Raising a lower bound a few operators at a time: 7 electrons in 6 orbitals of the radical N=C1[CH]CC1 with its H6–N–C2–C3 dihedral at 150°

The radical C₄H₆N (SMILES N=C1[CH]CC1, with its heavy atoms numbered from the left), turned about its N–C2 bond so that the dihedral H6–N–C2–C3 is 150° (from 180°). Bond lengths in Å: N–C2 1.28; C2–C3 1.40; C3–H7 1.07. We keep 7 electrons in 6 atom-centred combinations of ROHF/6-31G orbitals of the doublet, and freeze the other 30. They are 1 = sp(C3→H7), 2 = s(H7), 3 = sp(N), 4 = p(N), 5 = p(C2), 6 = p(C3).

Let a_p and b_p remove an up and a down electron from orbital p, and E_pq = a_p†a_q + b_p†b_q. Then H = Σ h_pq E_pq + ½ Σ (pq|rs) (E_pq E_rs − δ_qr E_ps) is defined by these rounded integrals, with h_pq = h_qp and (pq|rs) = (qp|rs) = (rs|pq). Any others are set to zero. That can drop small repulsion integrals. With that and the rounding, this H is only a model of the active space. Energies are in millihartree.
h11 = −2421, h22 = −1929, h33 = −2760, h44 = −2580, h55 = −2147, h66 = −2156, h12 = −446, h13 = 13, h15 = 3, h16 = 13, h23 = −7, h24 = −1, h25 = 5, h34 = −1, h35 = −9, h36 = 2, h45 = −127, h46 = −19, h56 = −106
(11|11) = 833, (11|22) = 508, (11|33) = 202, (11|44) = 200, (11|55) = 299, (11|66) = 593, (22|22) = 819, (22|33) = 174, (22|44) = 168, (22|55) = 215, (22|66) = 370, (33|33) = 744, (33|44) = 617, (33|55) = 318, (33|66) = 200, (44|44) = 693, (44|55) = 351, (44|66) = 202, (55|55) = 641, (55|66) = 312, (66|66) = 562
(12|12) = 13, (16|16) = 70, (26|26) = 5, (34|34) = 71, (35|35) = 2, (45|45) = 6, (56|56) = 4
(11|12) = −2, (11|15) = −2, (11|23) = −3, (11|34) = −4, (11|45) = −5, (11|46) = 9, (11|56) = −13, (22|12) = 17, (22|23) = −3, (22|26) = 2, (22|34) = −4, (22|45) = −2, (22|46) = 3, (22|56) = −5, (33|34) = 2, (33|45) = −14, (33|46) = 12, (33|56) = −6, (44|34) = 12, (44|35) = −2, (44|45) = −12, (44|46) = 13, (44|56) = −8, (55|12) = −6, (55|15) = 2, (55|26) = −2, (55|35) = −2, (55|36) = 2, (55|45) = −13, (55|46) = 4, (55|56) = −9, (66|12) = −11, (66|16) = −4, (66|23) = −2, (66|34) = −4, (66|45) = −6, (66|46) = 7, (66|56) = −5
(14|16) = 2, (15|16) = −6, (16|26) = 5, (16|34) = 2, (16|36) = −2, (34|35) = −5, (34|36) = 2, (34|45) = −2

E₀ is the lowest energy of this finite-basis H for 7 electrons with total spin 1/2. ⟨H⟩ is linear in the moments γ_pq = ⟨E_pq⟩ and Γ(pq|rs) = ⟨E_pq E_rs⟩ − δ_qr γ_ps, the spin-free one- and two-electron reduced density matrices (RDMs). As H is real, we can take the state to be real, with γ_pq = γ_qp and Γ(pq|rs) = Γ(rs|pq) = Γ(qp|sr). Minimizing ⟨H⟩ over all values of the moments that meet a chosen set of necessary conditions is a semidefinite program, and gives a lower bound (the variational 2-RDM method, or bootstrap).

Our operators are the excitations E_pq, the triplet excitations M_pq = √6 b_p†a_q, the singlet pairs S_pq = b_q a_p + b_p a_q, the triplet pairs T_pq = √6 a_q a_p, the hole pairs S† and T†, and c_p = √2 a_p and c†. The square roots only clear fractions. Averaging a state over all directions of its spin leaves γ and Γ unchanged, so we always do so, for trial states too. Then γ and Γ determine the averages of our operators' products. Normal ordering gives
⟨E_pq†E_rs⟩ = δ_pr γ_qs + Γ(qp|rs)
⟨M_pq†M_rs⟩ = 3δ_pr γ_qs − Γ(qp|rs) − 2Γ(qs|rp)
⟨S_pq†S_rs⟩ = Γ(pr|qs) + Γ(ps|qr)
⟨T_pq†T_rs⟩ = Γ(pr|qs) − Γ(ps|qr)
⟨c_p†c_q⟩ = γ_pq
For holes, add 2δ_pq w_rs + 2δ_rs w_pq − δ_ps w_rq − δ_rq w_ps to each Γ(pq|rs), where w = δ − γ.

The N-representability conditions that we impose are:
- Sum rules, two for the number of electrons and one for the total spin: Σ γ_pp = 7, Σ_r Γ(pq|rr) = 6γ_pq and Σ Γ(pq|qp) = −12.
- Box bounds: 0 ≤ γ_pp ≤ 2, 0 ≤ Γ(pp|qq) ≤ 4, and any other γ is within ±1 and Γ within ±2.
- ⟨A†A⟩ ≥ 0 for each single operator A above.
- The square O†O has ⟨O†O⟩ ≥ 0 for every real combination O of the operators in a chosen basis, so that their moment matrix ⟨A†B⟩ is positive semidefinite. It has a block for each type of operator, and the constant 1 counts as type E. Complete blocks give the P (S, T), Q (S†, T†) and G (E, M) conditions.

This H is small enough to diagonalize, so we do that first. To make a trial state, we take the main kets of the exact lowest state, and optimize and round their amplitudes. This trial state, which we don't normalize, gives an upper bound. In its kets, pq creates the singlet pair a_p†b_q† + a_q†b_p†, pp creates a_p†b_p†, and a lone p creates a_p†.
ψ = 50|12 33 44 6⟩ + 49|11 33 44 6⟩ + 49|12 33 45 6⟩ + 46|11 33 45 6⟩ − 35|11 33 55 4⟩ + 34|22 33 44 6⟩ + 34|22 33 45 6⟩ − 33|12 33 55 4⟩ + 33|12 33 55 6⟩ + 30|11 33 55 6⟩ − 28|12 33 56 4⟩ − 26|11 33 56 4⟩ − 26|12 33 66 4⟩ + 25|11 33 44 5⟩ − 24|11 33 66 4⟩ + 24|22 33 55 6⟩ + 23|12 33 44 5⟩ − 22|22 33 55 4⟩ − 21|22 33 66 4⟩ − 20|22 33 56 4⟩ + 14|22 33 44 5⟩ − 11|12 33 66 5⟩ − 9|11 33 66 5⟩ − 9|22 33 66 5⟩ + 5|16 33 45 2⟩ − 3|12 44 55 6⟩ + 3|16 33 44 2⟩ + 2|11 23 44 6⟩ − 2|11 44 55 6⟩ + 2|16 24 33 5⟩ + 2|16 33 55 2⟩ − 2|22 44 55 6⟩ − 2|33 44 66 5⟩ + 2|33 55 66 4⟩ + |11 23 45 6⟩ + |11 35 44 6⟩ + |12 35 44 6⟩ + |12 44 66 5⟩ − |13 22 44 6⟩ − |13 22 45 6⟩
Its energy is U ≈ −10950.521, and its correlation energy, counted from the determinant of its most occupied natural orbitals, is 55. The orbitals hold 1.13, 0.87, 2.00, 1.13, 0.94 and 0.94 electrons, each rounded separately. By the gap we mean U minus the lower bound, and by a gain or loss a rise or fall of the lower bound. We also solve with complete blocks beforehand, and use that bound and E₀ to judge our progress and decide when to stop.

We start with the operators that come nearest to annihilating ψ, those whose ⟨A†A⟩ in ψ is under 0.2 times its average over all states with this number and spin:
Block E: E31, E32, E34, E35, E36
Block M: M31, M32, M33, M34, M35, M36
Block S: S66
Block S†: S13†, S23†, S33†, S34†, S35†, S36†
Block T: T12
Block T†: T12†, T13†, T23†, T34†, T35†, T36†
Block c†: c3†
The bound is then −13242.

At each step we look for single operators or small groups that would rule out the current minimizer, and shortlist them, mainly by cheap estimates that use ψ. We try each candidate by solving again, and keep the one that raises the bound most per operator. Those that we show or work through are picked afterwards: the winner, and a sample that favours large gains and violations. Choices are made before rounding, and ties or very near ties are broken arbitrarily. Gains, losses and computed bounds follow from the rounded gaps, so a very small gain or loss shows as zero. Moments, matrix entries, weights and other diagnostics are each rounded from unrounded values, so they can disagree in the last digits, or show as zero when small. Numbers are computed in floating point unless they are called proved. Proved bounds are rounded outwards, and the windows between them come from the printed numbers. By the minimizer we mean the optimal moments, taken near their analytic centre if they aren't unique.

The dual solution is a certificate: it writes ⟨H⟩ as the bound plus nonnegative terms, such as weighted squares. A term's slack is its value in ψ, so the slacks add up to the gap and show where the bound, or ψ, falls short. In a tight certificate, an operator's square can therefore have a large weight only if the operator nearly annihilates ψ. A certificate's split into squares isn't unique, so squares that we quote in different places can come from different splits. In tables, O combines the new operators, and perhaps some already in the basis, so that its square has a negative average at the minimizer.

Step 1. The gap is 2291. We try 29 candidates, and show 9.
Slack in each block or other part of the certificate, leaving out any that rounds to zero: box bounds 1485, single operators 805, S† 1.
Terms with most slack, taking at most one from each block: 71(2 + Γ(34|34)) has 141; 70(2 + Γ(16|16)) has 140.
The off-diagonal moments that lower the minimizer's energy most, relative to ψ, are Γ(34|34) = −2 (−0.01 in ψ; coefficient 71 in ⟨H⟩, counting every term with this moment), Γ(16|16) = −2 (0.00 in ψ; coefficient 70 in ⟨H⟩), γ56 = 1 (0.52 in ψ; coefficient −212 in ⟨H⟩) and Γ(12|22) = −2 (0.41 in ψ; coefficient 34 in ⟨H⟩).
add | O | ⟨O†O⟩ | in ψ | gain
E11 | E34 − 0.9 E11 | −2.3 | 1.4 | 20
E33 | E36 + 0.8 E33 − 0.8 E35 | −3.8 | 2.5 | 45
M43 | M43 − 0.9 M36 + 0.7 M35 | −15 | 2.5 | 128
S11 | S11 + 0.8 S66 | −5.1 | 1.2 | 132
S12†, S22† | S12† + S22† | −12 | <0.1 | 112
S44† | S34† + S44† | −10 | 0.3 | 224
S45† | S33† − S45† | −8.0 | 1.0 | 33
T34, T35 | T34 − T35 | −3.0 | 1.6 | 57
T34, T35, T36 | T34 − T35 + 0.7 T36 | −9.2 | 0.81 | 177
We keep S44†, which puts a singlet pair into p(N). The new certificate has S44† in the square of S44† + 0.1 S33† + 0.05 S34† + …, with weight 169, and its cross terms with S44† supply all of the coefficient 71 of Γ(34|34) in ⟨H⟩.

Step 2. The gap is 2067. We try 29 candidates, and show 7.
The minimizer has Γ(33|36) = −1 (0.00 in ψ; coefficient 0 in ⟨H⟩) and γ36 = −1 (0.00 in ψ; coefficient 4 in ⟨H⟩). For A = E36, B = E33 and C = E35,
⟨A†A⟩ = γ66 + Γ(36|63) = 0
⟨A†B⟩ = γ36 + Γ(33|36) = −2, ⟨B†B⟩ = γ33 + Γ(33|33) = 2.5
⟨A†C⟩ = γ56 + Γ(35|63) = 0, ⟨B†C⟩ = γ35 + Γ(33|35) = 2, ⟨C†C⟩ = γ55 + Γ(35|53) = 0.5
So O = A + 0.8B − 0.8C has ⟨O†O⟩ = −3.8, against 2.5 in ψ.
Adding E33 would constrain γ13, γ35, γ23 and γ36, whose box-bound terms have slack 26 + 18 + 14 + 4 = 62. It gains 42.
Other candidates:
add | O | ⟨O†O⟩ | in ψ | gain
M53 | M34 + 0.9 M53 | −6.9 | 2.5 | 27
M61 | M36 + 0.9 M61 | −10 | 1.5 | 7
S11 | S11 + 0.8 S66 | −5.1 | 1.2 | 131
S12†, S22† | S12† + S22† | −12 | <0.1 | 111
S46† | S33† + 0.9 S46† | −6.8 | 0.13 | 25
T34, T35 | T34 − T35 | −3.0 | 1.6 | 56
We keep S11, which takes a singlet pair from sp(C3→H7). The new certificate has S11 in the square of S11 + 0.24 S66, with weight 74, and its cross terms with S11 supply all of the coefficient 70 of Γ(16|16) in ⟨H⟩.

Step 3. The gap is 1936. We try 29 candidates, and show 4.
Gains from some candidates: E33 → 42; M43 → 26; T34, T35 and T36 → 185; c4, c5 and c6 → 115.
A larger group can help where its members can't. So when progress is slow, we may also add many of a block's operators at once, and repeatedly drop those that the certificate needs least. Of the groups along the way that are small enough for one step (never over 14) and keep over 15% of the gain that the pruning starts with, we take the one that gains most per operator. Blocks that are hardly violated or lack fewer than four operators are left out. A dash means that the operators added gain too little to be worth pruning, or that pruning left no such group.
block | lowest eigenvalue if complete | missing operators | gain from all | group left by pruning | its gain | per operator
E | −14 | 32 | 1860 | 1, E11, E22, E66 | 655 | 164
M | −24 | 30 | 1562 | M13, M14, M15, M23, M25, M41, M46, M51, M52, M53, M56, M63, M64, M65 | 552 | 39
S | −15 | 19 | 676 | S34, S35, S36 | 147 | 49
S† | −13 | 14 | 466 | S11†, S12†, S16†, S22†, S45†, S55†, S66† | 308 | 44
T | −6.9 | 14 | 281 | T34, T35, T36 | 185 | 62
T† | −10 | 9 | 121 | – | – | –
c | −2.0 | 6 | 172 | c4, c5, c6 | 115 | 38
c† | −1.9 | 5 | 116 | – | – | –
We keep the constant, E11, E22 and E66.

Step 4. The gap is 1281. We try 29 candidates, and show 9.
Terms with most slack: 265(1 − γ56) has 127; 34(2 + Γ(12|22)) has 82; the square of E22 − 0.5 E66 − 0.49 E11 + … with weight 86 has 81.
Off the diagonal, the energy is lowered most by γ56 = 1 (0.52 in ψ; coefficient −212 in ⟨H⟩), Γ(12|22) = −2 (0.41 in ψ; coefficient 34 in ⟨H⟩), γ45 = 1 (0.76 in ψ; coefficient −254 in ⟨H⟩) and Γ(44|46) = −2 (0.06 in ψ; coefficient 26 in ⟨H⟩).
The minimizer has Γ(35|35) = −2 (−0.02 in ψ; coefficient 2 in ⟨H⟩), γ33 = 1.89, γ55 = 1, Γ(33|55) = 1.97 and Γ(35|53) = −0.95. For O = M35 − 0.8 M53,
⟨O†O⟩ = [3γ55 − 2Γ(33|55) − Γ(35|53)] + 0.64[3γ33 − 2Γ(33|55) − Γ(35|53)] + 4.8Γ(35|35) = 0.01 + 1.72 − 9.60 = −7.87, against 2.0 in ψ.
Adding M53 would constrain Γ(34|35) and Γ(35|35), whose box-bound terms have slack 20 + 4 = 24. It gains 21.
Other candidates:
add | O | ⟨O†O⟩ | in ψ | gain
E12 | E12 − 0.8 E11 | −4.1 | 0.06 | 138
E12, E21, E55 | E12 + E21 − 0.9 E55 | −10 | 1.7 | 353
E44 | E36 − 0.8 E44 | −2.2 | 1.0 | 54
M21, M22 | M21 − 0.9 M22 | −12 | <0.1 | 75
M43 | M36 − 0.8 M43 | −7.7 | 1.7 | 27
S46 | S11 + 0.9 S46 | −6.2 | 1.3 | 19
S46† | S33† + 0.9 S46† | −6.4 | 0.13 | 26
c4, c5, c6 | c4 − c5 + c6 | −2.9 | 0.44 | 112
We keep E12, which moves an electron from s(H7) to sp(C3→H7). The new certificate has E12 in the square of E22 − 0.65 E66 + 0.49 E12 − 0.63 + …, with weight 35, and its cross terms with E12 supply all of the coefficient 34 of Γ(12|22) in ⟨H⟩.

Step 5. The gap is 1143. We try 29 candidates, and show 9.
(a) The minimizer has Γ(12|12) = −2 (0.40 in ψ; coefficient 13 in ⟨H⟩), Γ(12|22) = 0.99 (0.41 in ψ; coefficient 34 in ⟨H⟩), γ11 = 1.04, γ12 = 1, γ22 = 1.00, Γ(12|21) = 0.15 and Γ(22|22) = 0. For O = E21 − 0.9 E22 + 0.8 E12,
⟨O†O⟩ = [γ11 + Γ(12|21)] + 0.81[γ22 + Γ(22|22)] + 0.64[γ22 + Γ(12|21)] − 1.8[γ12 + Γ(12|22)] + 1.6Γ(12|12) − 1.44Γ(12|22) = 1.19 + 0.81 + 0.74 − 3.58 − 3.20 − 1.43 = −5.47, against 1.1 in ψ.
Adding E21 would constrain Γ(12|12) and γ12, whose box-bound terms have slack 31 + 22 = 53. It gains 126.
(b) The minimizer has Γ(35|35) = −2 (−0.02 in ψ; coefficient 2 in ⟨H⟩), γ33 = 1.87, γ55 = 1, Γ(33|55) = 1.97 and Γ(35|53) = −0.94. For O = M35 − 0.8 M53,
⟨O†O⟩ = [3γ55 − 2Γ(33|55) − Γ(35|53)] + 0.64[3γ33 − 2Γ(33|55) − Γ(35|53)] + 4.8Γ(35|35) = 0.00 + 1.67 − 9.60 = −7.93, against 2.0 in ψ.
Adding M53 would constrain Γ(34|35) and Γ(35|35), whose box-bound terms have slack 20 + 4 = 24. It gains 21.
(c) The minimizer has Γ(22|45) = −2 (0.66 in ψ; coefficient −4 in ⟨H⟩) and Γ(45|55) = 2 (0.32 in ψ; coefficient −26 in ⟨H⟩). For A = E54, B = E55 and C = E22,
⟨A†A⟩ = γ44 + Γ(45|54) = 0.02
⟨A†B⟩ = γ45 + Γ(45|55) = 3, ⟨B†B⟩ = γ55 + Γ(55|55) = 1
⟨A†C⟩ = Γ(22|45) = −2, ⟨B†C⟩ = Γ(22|55) = 2.00, ⟨C†C⟩ = γ22 + Γ(22|22) = 1.00
So O = A − 0.9B + 0.7C has ⟨O†O⟩ = −9.4, against 1.0 in ψ.
Adding E54 and E55 would constrain γ45, Γ(45|55), Γ(22|45), Γ(12|55) and 3 more, whose box-bound terms have slack 76 + 27 + 16 + 13 + 19 = 151. They gain 159, and separately they gain 72 and 80.
Gains from other candidates: E16 → 50; E61 → 49; M43 → 27; S22 → 36; S45† → 34; S55† → 16.
We keep E21, which moves an electron from sp(C3→H7) to s(H7). The operator E21 − 1.1 E22 takes an electron from the antibonding combination of sp(C3→H7) and s(H7), φ1 − 1.1φ2 (where φ_p is orbital p), which holds only 0.018 electrons. So its square averages to only 0.064 in ψ, against 1.7 for E21 alone. The new certificate has E21 in the square of E21 − 0.78 E22 + 0.67 E11 − 1.15 + …, with weight 120, and its cross terms with E21 supply −460 of the coefficient −892 of γ12 in ⟨H⟩.

Step 6. The gap is 1017. We try 29 candidates, and show 9.
Slack by part: box bounds 770, single operators 136, E 58, S 21, S† 31, T† 1.
The minimizer has Γ(33|46) = −2 (−0.01 in ψ; coefficient 24 in ⟨H⟩) and Γ(34|63) = 1.00 (0.00 in ψ; coefficient 4 in ⟨H⟩). For A = T34, B = T35 and C = T36,
⟨A†A⟩ = Γ(33|44) − Γ(34|43) = 2.52
⟨A†B⟩ = Γ(33|45) − Γ(34|53) = 3.00, ⟨B†B⟩ = Γ(33|55) − Γ(35|53) = 2.92
⟨A†C⟩ = Γ(33|46) − Γ(34|63) = −3.00, ⟨B†C⟩ = Γ(33|56) − Γ(35|63) = 3.00, ⟨C†C⟩ = Γ(33|66) − Γ(36|63) = 3.14
So O = A − B + 0.9C has ⟨O†O⟩ = −8.8, against 1.1 in ψ.
Adding T34, T35 and T36 would constrain Γ(33|46), Γ(33|45) and Γ(33|56), whose box-bound terms have slack 32 + 6 + 4 = 42. They gain 130, though none of them helps alone.
Other candidates:
add | O | ⟨O†O⟩ | in ψ | gain
E45, E54, E55 | E54 + 0.9 E45 − 0.9 E55 | −11 | 1.4 | 263
E54, E55 | E54 − 0.9 E55 + 0.7 E22 | −9.1 | 1.0 | 167
E55 | E36 + 0.8 E55 | −2.4 | 0.79 | 89
M43 | M35 + 0.8 M43 | −7.7 | 1.6 | 27
M53 | M35 − 0.8 M53 | −8.0 | 2.0 | 21
S56 | S56 − 0.9 S11 | −6.3 | 1.7 | 22
S46† | S33† + 0.9 S46† | −6.5 | 0.13 | 26
c4, c5, c6 | c4 − c5 + 0.9 c6 | −2.7 | 0.36 | 114
We keep E55, which counts the electrons in p(C2). The new certificate has E55 in the square of E55 + 0.81 E66 − 0.06 E12 + 0.03 E21 − 3.26 + …, with weight 191, and its cross terms with E55 supply all of the coefficient −12 of Γ(12|55) in ⟨H⟩.

Step 7. The gap is 928. We try 30 candidates, and show 8.
Off the diagonal, the energy is lowered most by γ56 = 1 (0.52 in ψ; coefficient −212 in ⟨H⟩), γ45 = 1 (0.76 in ψ; coefficient −254 in ⟨H⟩), Γ(44|46) = −2 (0.06 in ψ; coefficient 26 in ⟨H⟩) and Γ(33|46) = −2 (−0.01 in ψ; coefficient 24 in ⟨H⟩).
The minimizer has γ46 = −1 (0.00 in ψ; coefficient −38 in ⟨H⟩), γ56 = 1 (0.52 in ψ; coefficient −212 in ⟨H⟩), γ44 = 1.05, γ45 = 1, γ55 = 0.99 and γ66 = 1.02. For O = c4 − c5 + c6,
⟨O†O⟩ = γ44 + γ55 + γ66 − 2γ45 + 2γ46 − 2γ56 = 1.05 + 0.99 + 1.02 − 2.00 − 2.00 − 2.00 = −2.94, against 0.44 in ψ.
Adding c4, c5 and c6 would constrain γ56, γ45 and γ46, whose box-bound terms have slack 124 + 78 + 11 = 213. They gain 117.
Other candidates:
add | O | ⟨O†O⟩ | in ψ | gain
E44, E45, E54 | E45 − 0.9 E44 + 0.9 E54 | −11 | 1.1 | 188
E45 | E45 + 0.7 E22 − 0.7 E55 | −5.4 | 2.1 | 69
E54 | E54 − 0.9 E55 | −4.5 | 0.50 | 78
E61 | E34 + E61 | −3.8 | 0.56 | 47
M43 | M35 + 0.8 M43 | −7.8 | 1.6 | 27
S45† | S33† − S45† | −8.0 | 1.0 | 42
T34, T35, T36 | T34 − T35 + T36 | −9.2 | 1.3 | 120
We keep E54, which moves an electron from p(N) to p(C2).

Step 8. The gap is 850. We try 30 candidates, and show 8.
The minimizer has Γ(45|45) = −2 (0.22 in ψ; coefficient 6 in ⟨H⟩), γ11 = 1.10, γ44 = 1.08, γ55 = 0.99, Γ(11|11) = 0.46, Γ(11|45) = 1.28 and Γ(45|54) = 0.04. For O = E45 + E54 − 0.7 E11,
⟨O†O⟩ = [γ55 + Γ(45|54)] + [γ44 + Γ(45|54)] + 0.49[γ11 + Γ(11|11)] + 2Γ(45|45) − 2.8Γ(11|45) = 1.03 + 1.12 + 0.76 − 4.00 − 3.58 = −4.67, against 1.6 in ψ.
Adding E45 would constrain γ45 and Γ(45|45), whose box-bound terms have slack 82 + 13 = 95. It gains 96.
Other candidates:
add | O | ⟨O†O⟩ | in ψ | gain
E26 | E26 + 0.7 E22 − 0.7 E55 | −5.3 | 1.0 | 14
M43 | M35 + 0.8 M43 | −7.8 | 1.6 | 27
M53 | M35 − 0.8 M53 | −7.8 | 2.0 | 22
S22 | S22 + S66 | −7.3 | 0.80 | 9
S45† | S33† − 0.9 S45† | −6.4 | 0.80 | 20
T34, T35, T36 | T34 − T35 + T36 | −9.3 | 1.3 | 120
c4, c5, c6 | c4 − c5 + c6 | −2.9 | 0.44 | 117
We keep E45, which moves an electron from p(C2) to p(N).

Step 9. The gap is 754. We try 29 candidates, and show 15.
(a) The minimizer has Γ(55|56) = 2 (0.26 in ψ; coefficient −18 in ⟨H⟩), Γ(56|56) = −2 (0.12 in ψ; coefficient 4 in ⟨H⟩), γ55 = 0.85, γ56 = 1, γ66 = 1.09, Γ(55|55) = 0.11 and Γ(56|65) = −0.85. For O = E56 − 0.9 E55 + 0.9 E65,
⟨O†O⟩ = [γ66 + Γ(56|65)] + 0.81[γ55 + Γ(55|55)] + 0.81[γ55 + Γ(56|65)] − 1.8[γ56 + Γ(55|56)] + 1.8Γ(56|56) − 1.62Γ(55|56) = 0.24 + 0.78 + 0.00 − 5.40 − 3.60 − 3.24 = −11.22, against 1.2 in ψ.
Adding E56 and E65 would constrain γ56, Γ(11|56), Γ(55|56), Γ(56|56) and γ46, whose box-bound terms have slack 132 + 23 + 14 + 8 + 6 = 183. They gain 131, and separately they gain 35 and 28.
(b) The minimizer has Γ(34|35) = 2 (0.02 in ψ; coefficient −10 in ⟨H⟩), γ33 = 1.91, γ44 = 1.15, Γ(33|44) = 2.20, Γ(33|55) = 1.54, Γ(34|43) = −1.15 and Γ(35|53) = −0.76. For O = M34 + 0.8 M53,
⟨O†O⟩ = [3γ44 − 2Γ(33|44) − Γ(34|43)] + 0.64[3γ33 − 2Γ(33|55) − Γ(35|53)] − 4.8Γ(34|35) = 0.20 + 2.18 − 9.60 = −7.22, against 1.9 in ψ.
Adding M53 would constrain Γ(34|35) and Γ(35|35), whose box-bound terms have slack 20 + 4 = 24. It gains 22.
(c) The minimizer has Γ(16|36) = 2 (0.00 in ψ; coefficient −4 in ⟨H⟩), γ11 = 1.10, Γ(11|33) = 2.10, Γ(13|31) = −0.94 and Γ(66|66) = 0.18. For O = S13† − S66†,
⟨O†O⟩ = [2 − γ11 − γ33 + Γ(11|33) + Γ(13|31)] + [4 − 4γ66 + 2Γ(66|66)] − 4Γ(16|36) = 0.15 + 0.00 − 8.00 = −7.85, against 0.46 in ψ.
Adding S66† would constrain Γ(16|36), whose box-bound term has slack 8. It gains 8. The new minimizer satisfies this square mainly by moving Γ(16|36) from 2 to 0.01.
Gains from other candidates: E26 → 14; E43 → 27; E46 → 49; E51 → 18; E64 → 34; E65 → 28; M41 and M61 → 33; M43 → 26; S46 → 20; S45† → 42; T34, T35 and T36 → 118; c4, c5 and c6 → 113.
We keep E56 and E65.

Step 10. The gap is 623. We try 30 candidates, and show 11.
Slack by part: box bounds 352, single operators 130, E 114, S 21, S† 6.
Terms with most slack: the square of E55 + 0.96 E66 + 0.95 E22 − 4.84 + … with weight 30 has 50; 18(2 + Γ(44|46)) has 37; the square of T56 with weight 50 has 36.
(a) The minimizer has Γ(15|61) = 2 (−0.30 in ψ; coefficient −12 in ⟨H⟩), Γ(15|16) = 2 (0.01 in ψ; coefficient −12 in ⟨H⟩), γ11 = 1.12, γ55 = 0.90, γ56 = 0.90, γ66 = 1.10, Γ(15|51) = −0.73, Γ(16|16) = −0.39 and Γ(16|61) = −1.00. For O = E15 − 0.9 E16 − 0.6 E61,
⟨O†O⟩ = [γ55 + Γ(15|51)] + 0.81[γ66 + Γ(16|61)] + 0.36[γ11 + Γ(16|61)] − 1.8[γ56 + Γ(15|61)] − 1.2Γ(15|16) + 1.08Γ(16|16) = 0.17 + 0.08 + 0.04 − 5.22 − 2.40 − 0.42 = −7.75, against 0.51 in ψ.
Adding E15, E16 and E61 would constrain Γ(15|61), γ16, Γ(15|16), Γ(16|66) and 7 more, whose box-bound terms have slack 28 + 26 + 24 + 16 + 58 = 152. They gain 169, and separately they gain 12, 52 and 49.
(b) The minimizer has Γ(14|61) = −2 (0.01 in ψ; coefficient 4 in ⟨H⟩), Γ(14|16) = −2 (0.00 in ψ; coefficient 4 in ⟨H⟩), γ46 = −0.97 (0.00 in ψ; coefficient −38 in ⟨H⟩), γ44 = 1.10 and Γ(14|41) = −0.84. For O = E14 + 0.9 E16 + 0.6 E61,
⟨O†O⟩ = [γ44 + Γ(14|41)] + 0.81[γ66 + Γ(16|61)] + 0.36[γ11 + Γ(16|61)] + 1.8[γ46 + Γ(14|61)] + 1.2Γ(14|16) + 1.08Γ(16|16) = 0.26 + 0.08 + 0.04 − 5.35 − 2.40 − 0.42 = −7.79, against 1.0 in ψ.
Adding E14, E16 and E61 would constrain γ16, Γ(16|66), Γ(14|61), Γ(16|43) and 5 more, whose box-bound terms have slack 26 + 16 + 8 + 8 + 34 = 92. They gain 118, and separately they gain 0, 52 and 49.
(c) The minimizer has Γ(34|36) = −2 (−0.01 in ψ; coefficient 4 in ⟨H⟩), γ33 = 1.90, Γ(33|44) = 2.12, Γ(33|66) = 2.07, Γ(34|43) = −1.10 and Γ(36|63) = −0.94. For O = M36 − 0.8 M43,
⟨O†O⟩ = [3γ66 − 2Γ(33|66) − Γ(36|63)] + 0.64[3γ33 − 2Γ(33|44) − Γ(34|43)] + 4.8Γ(34|36) = 0.10 + 1.64 − 9.60 = −7.86, against 1.7 in ψ.
Adding M43 would constrain Γ(34|35) and Γ(34|36), whose box-bound terms have slack 20 + 8 = 28. It gains 25.
Gains from other candidates: E15 → 12; E43 → 27; E46 → 51; E61 → 49; M53 → 22; S56 → 31; S45† → 42; c4, c5 and c6 → 81.
We keep E15, E16 and E61.

Step 11. The gap is 454. We try 29 candidates, and show 6.
Slack by part: box bounds 206, single operators 96, E 145, S† 6, T† 1.
Terms with most slack: the square of E55 + 0.94 E66 + 0.91 E22 − 4.48 + … with weight 37 has 47; 18(2 + Γ(44|46)) has 37; the square of T56 with weight 48 has 34.
Off the diagonal, the energy is lowered most by γ56 = 0.88 (0.52 in ψ; coefficient −212 in ⟨H⟩), Γ(44|46) = −2 (0.06 in ψ; coefficient 26 in ⟨H⟩), Γ(33|46) = −2 (−0.01 in ψ; coefficient 24 in ⟨H⟩) and γ45 = 0.93 (0.76 in ψ; coefficient −254 in ⟨H⟩).
add | O | ⟨O†O⟩ | in ψ | gain
E26 | E26 + 0.7 E16 + 0.7 E61 | −5.4 | 0.38 | 55
E41 | E41 + 0.9 E16 | −3.2 | 0.77 | 16
E46 | E46 − 0.7 E22 + 0.7 E66 | −5.2 | 0.58 | 54
M16, M62 | M16 − M62 | −8.8 | 2.6 | 15
M43 | M36 − 0.8 M43 | −7.8 | 1.7 | 26
S45† | S33† − 0.8 S45† | −5.3 | 0.62 | 41
We keep E26, which moves an electron from p(C3) to s(H7). The operator E26 + 1.1 E16 puts an electron into the bonding combination of s(H7) and sp(C3→H7), φ2 + 1.1φ1, which already holds 1.98 electrons. So its square averages to only 0.025 in ψ, against 0.57 for E26 alone. The new certificate has E26 in the square of E16 + E61 + 0.58 E26 + 0.4 E22 + …, with weight 8.7, and its cross terms with E26 supply all of the coefficient 10 of Γ(16|62) in ⟨H⟩.

Steps 12 to 22, showing only what we keep:
step | gap | add | O | ⟨O†O⟩ | in ψ | gain
12 | 399 | E46 | E46 − 0.7 E22 + 0.7 E66 | −5.2 | 0.58 | 54
13 | 345 | E62 | E26 + E62 | −3.8 | 1.1 | 43
14 | 302 | S45† | S33† − 0.8 S45† | −5.3 | 0.62 | 41
15 | 260.8 | E64 | E64 + 0.6 E54 − 0.6 E62 | −1.8 | 0.66 | 36.7
16 | 224.1 | T45, T56 | T45 − T56 | −3.0 | 0.19 | 53.9
17 | 170.2 | E41 | E41 + 0.9 E16 | −3.3 | 0.77 | 15.7
18 | 154.5 | S55† | S33† + 0.9 S55† | −6.8 | 0.63 | 11.3
19 | 143.2 | S46† | S33† + 0.9 S46† | −6.7 | 0.13 | 16.2
20 | 127.0 | E51 | E51 + 0.8 E61 | −0.70 | 0.50 | 8.9
21 | 118.1 | E14 | E14 − 0.8 E15 | −1.3 | 0.22 | 15.2
22 | 102.9 | M11, M22, M44, M55 | M22 − 0.8 M44 − 0.8 M55 + 0.7 M11 | −2.3 | 0.88 | 28.2

With 32 operators added, the bound is −11025.2 and the gap is 74.7. We stop here to keep the program small.

Gains from completing one block: E → 24.6; M → 57.8; S → 38.9; S† → 38.1; T → 8.5; T† → 7.9.
Completing every block, which gives all of P, Q and G, would leave a gap of 6.77. Adding the T1 and T2 conditions as well, ⟨O†O + OO†⟩ ≥ 0 for every cubic O, would leave 1.348.

The sum-of-squares certificate for the conditions that we chose, rounded to rational numbers and verified in exact arithmetic, proves E₀ ≥ −11025.3. These are some of its main squares:
weight | operator | slack
621 | E22 + 0.52 E11 + 0.41 E66 − 2.13 + … | 5
411 | E11 + 0.53 E66 − 0.33 E12 − 1.83 + … | 11
230 | E55 + 0.37 E45 + 0.22 E66 − 1.35 + … | 6
77 | E12 + 0.84 E21 + 0.06 E15 − 1.74 + … | 9
68 | S44† + 0.53 S45† + 0.13 S55† + 0.1 S46† + … | 1
32 | M22 + 0.91 M11 − 0.36 M44 − 0.36 M55 + … | 5
The sum E11 + E22 counts the electrons in sp(C3→H7) and s(H7) together, and that number fluctuates much less than its parts: its variance is 0.0010 in ψ, against 0.41 for E22 alone.
The operator E11 − 1.1 E12 takes an electron from the antibonding combination of sp(C3→H7) and s(H7), φ1 − 1.1φ2, which holds only 0.018 electrons. So its square averages to only 0.047 in ψ, against 1.7 for E11 alone.
The operator S55† + 1.1 S45† puts an electron into the bonding combination of p(C2) and p(N), φ5 + 1.1φ4, which already holds 1.79 electrons. So its square averages to only 0.26 in ψ, against 0.85 for S55† alone.

With the trial state, we have proved −11025.3 ≤ E₀ ≤ −10950.5, a window of 74.8, or 1.4 times ψ's correlation energy. Our earlier diagonalization gave E₀ ≈ −10951.5, so the lower bound is off by 73.8 and the upper by 1.0.